Electrons at fillings 1/6, 3/10 and 4/9 of the n = 2 Landau level, in an inversion layer

Spin-polarized electrons on the infinite plane are confined to the n = 2 Landau level, with ν particles per flux quantum. Lengths are in magnetic lengths ℓ, and energies in e²/ℓ. The Coulomb law is averaged over a frozen Fang–Howard profile of density ∝ z² exp(−z/0.8). The pair potential v(r) has the transform v̂(k) = (2π/k)(8 + 7.2k + 1.92k²)/(8(1 + 0.8k)³). The level's form factor is F = 1 − x + (1/8)x², with x = k². We bound ε, the least interaction energy per particle less the uniform mean field, in this projected model.

Bounds are rounded outwards: lower ones and their terms down, and upper ones (the trial states' energies) up. Gaps and percentages come from the printed numbers.

The guiding centres Rⱼ have a structure factor s = ⟨|Σⱼ exp(ik·Rⱼ)|²⟩/N ≥ 0, averaged over angles and without the mean density's peak. Write x = k² and [f] = ∫s f exp(−x/2) dx. A particle has on average aₘ = 2ν − 2(−1)ᵐ + [Lₘ] ≥ 0 partners of relative angular momentum m, with Laguerre's Lₘ(x). The statistics make aₘ = 0 for even m. With U = (1 − x + (1/8)x²)² v̂/(4π), ε = ε₀ + [U]/2, where ε₀ = −½∫U exp(−x/2) dx = −0.20540, rounded down. Since s ≥ 0, any W ≤ U has [W] ≤ [U]. A certificate is a W whose moment the constraints bound from below. Interval arithmetic proves each inequality for all x > 0.

Those are the pair constraints. For three-fermion operators O, ⟨O†O + OO†⟩ ≥ 0 gives matrix conditions on the same unknowns. T2 is for a pair with odd m and a hole with angular momentum j about it, up to some m + j. Its diagonal is aₘ/4 + [ψ] ≥ 1, where ψ = 2(i!/(i + l)!) xˡ Lᵢ⁽ˡ⁾(x)² exp(−x/2), i = min(m, j) and l = |m − j|. T1 is for three particles, up to some total angular momentum, and starts with 3a₁ + a₃ ≥ 16 − 16/(3ν).

ν = 1/6. Use T2 for m = 3 and j = 5, with ψ = (1/10)x²(10 − 10x + (5/2)x² − (1/6)x³)² exp(−x/2).
W = 0.02635L₀ + 0.00381L₁ + 0.01201L₂ + 0.010465L₃ + 0.01521L₄ + 0.00737L₅ + 0.003L₆ + 0.00087L₇ + 0.00146ψ = 0.079085 − 0.181005x + 0.271635x²/2 − 0.235455x³/6 + 0.12751x⁴/24 − 0.04364x⁵/120 + 0.00909x⁶/720 − 0.00087x⁷/5040 + 0.00146ψ ≤ U

x | 0.5 | 1.2 | 2 | 4.3 | 7.4 | 10 | 15
U | 0.09133 | 0.00006 | 0.02513 | 0.04888 | 0.00593 | 0.2751 | 3.025
W | 0.01885 | −0.00001 | 0.02094 | 0.04885 | 0.00588 | 0.2740 | 2.956

So [W] = 0.06957 − 0.15817ν + 0.00381a₁ + 0.0101a₃ + 0.00737a₅ + 0.00087a₇ + 0.00146(a₃/4 + [ψ] − 1), and ε ≥ −0.20540 + 0.02160 = −0.18380.

ν = 3/10. Use T2 for m = 3 and j = 2, with ψ = (2/3)x(3 − 3x + (1/2)x²)² exp(−x/2). The optimum with pair constraints alone violates it, with a₃/4 + [ψ] = 0.788.
W = 0.01656L₀ + 0.00508L₂ + 0.00819L₃ + 0.01167L₄ + 0.0029L₅ + 0.00968ψ = 0.0444 − 0.09591x + 0.12867x²/2 − 0.08387x³/6 + 0.02617x⁴/24 − 0.0029x⁵/120 + 0.00968ψ ≤ U

x | 0.5 | 1.2 | 2 | 4.2 | 7.2 | 10 | 15
U | 0.09133 | 0.00006 | 0.02513 | 0.05060 | 0.00241 | 0.2751 | 3.025
W | 0.01748 | 0.00006 | 0.01951 | 0.05056 | 0.00238 | 0.2580 | 3.021

So [W] = 0.05412 − 0.0888ν + 0.00577a₃ + 0.0029a₅ + 0.00968(a₃/4 + [ψ] − 1), and ε ≥ −0.20540 + 0.01374 = −0.19166.

ν = 4/9. Use T2 for m = 1 and j = 1, with ψ = 2(1 − x)² exp(−x/2). The optimum with pair constraints alone violates it, with a₁/4 + [ψ] = 0.767.
W = 0.0068L₀ + 0.004225L₁ + 0.0034L₂ + 0.0072L₄ + 0.0018L₅ + 0.0169ψ = 0.023425 − 0.048825x + 0.0646x²/2 − 0.0468x³/6 + 0.0162x⁴/24 − 0.0018x⁵/120 + 0.0169ψ ≤ U

x | 0.5 | 1.2 | 2 | 4 | 5.7 | 10 | 15
U | 0.09133 | 0.00006 | 0.02513 | 0.05348 | 0.01566 | 0.2751 | 3.025
W | 0.01274 | −0.00003 | 0.01533 | 0.04433 | 0.01551 | 0.2336 | 3.018

So [W] = 0.03965 − 0.04685ν + 0.0018a₅ + 0.0169(a₁/4 + [ψ] − 1), and ε ≥ −0.20540 + 0.00941 = −0.19599.

Upper bounds come from Hartree–Fock states. Uniform occupation gives νε₀, and each density wave adds its direct energy less its exchange.

State | ν = 1/6 | ν = 3/10 | ν = 4/9
uniform occupation | −0.0342 | −0.0616 | −0.0912
stripes | −0.1532 (period 6.6) | −0.1703 (period 6.2) | −0.1805 (period 6.2)
triangular Wigner crystal | −0.1728 | −0.1707 | −0.1751
triangular crystal of 2-particle bubbles | −0.1563 | −0.1793 | −0.1803
triangular crystal of 3-particle bubbles | −0.1184 | −0.1714 | −0.1831
triangular crystal of 4-particle bubbles | – | −0.1534 | −0.1799

Optimized lower bounds follow, first from the pair constraints up to a given m, and last with one group of them left out.

Constraints | ν = 1/6 | ν = 3/10 | ν = 4/9 | Time
s ≥ 0 alone | −0.2054 | −0.2054 | −0.2054 | –
m ≤ 1 | −0.2054 | −0.2054 | −0.2054 | 0.1 s
m ≤ 3 | −0.2054 | −0.2054 | −0.2054 | 0.1 s
m ≤ 5 | −0.1877 | −0.1933 | −0.1975 | 0.1 s
m ≤ 7 | −0.1841 | −0.1919 | −0.1975 | 0.08 s
m ≤ 11 | −0.1835 | −0.1919 | −0.1974 | 0.09 s
m ≤ 15 | −0.1834 | −0.1918 | −0.1974 | 0.2 s
m ≤ 19 | −0.1833 | −0.1918 | −0.1974 | 0.1 s
pairs and T1 to 15 | −0.1833 | −0.1918 | −0.1944 | 0.2 s
pairs and T2 to 4 | −0.1833 | −0.1916 | −0.1955 | 0.2 s
pairs and T2 to 10 | −0.1832 | −0.1904 | −0.1939 | 0.4 s
pairs and T1 to 15 and T2 to 16 | −0.1830 | −0.1897 | −0.1930 | 1.6 s
m ≤ 19 without the statistics' zeros | −0.1834 | −0.1919 | −0.1974 | –
m ≤ 19 without aₘ ≥ 0 | −0.1938 | −0.1956 | −0.1977 | –

With gaps relative to the best trial state's gain over uniform occupation:
At ν = 1/6, −0.1830 ≤ ε ≤ −0.1728 (7.4%); T1 and T2 close 2.9% of the gap that pairs leave.
At ν = 3/10, −0.1897 ≤ ε ≤ −0.1793 (8.8%); T1 and T2 close 17% of the gap that pairs leave.
At ν = 4/9, −0.1930 ≤ ε ≤ −0.1831 (11%); T1 and T2 close 31% of the gap that pairs leave.

The first amplitudes at the relaxations' optima are uncertified, and 0 means under 0.0005.

m | 1 | 3 | 5 | 7
pseudopotential Vₘ | 0.295 | 0.256 | 0.219 | 0.186
ν = 1/6: aₘ with pair constraints | 0 | 0 | 0 | 0
with T1 and T2 | 0 | 0 | 0 | 0
in the best trial state | 0.003 | 0.05 | 0.29 | 0.81
ν = 3/10: aₘ with pair constraints | 1.05 | 0 | 0 | 0.39
with T1 and T2 | 1.05 | 0 | 0.09 | 2.13
in the best trial state | 1.02 | 0.20 | 0.74 | 1.33
ν = 4/9: aₘ with pair constraints | 1.95 | 0.30 | 0 | 5.09
with T1 and T2 | 1.65 | 0.83 | 0.91 | 2.43
in the best trial state | 1.59 | 1.14 | 1.34 | 1.82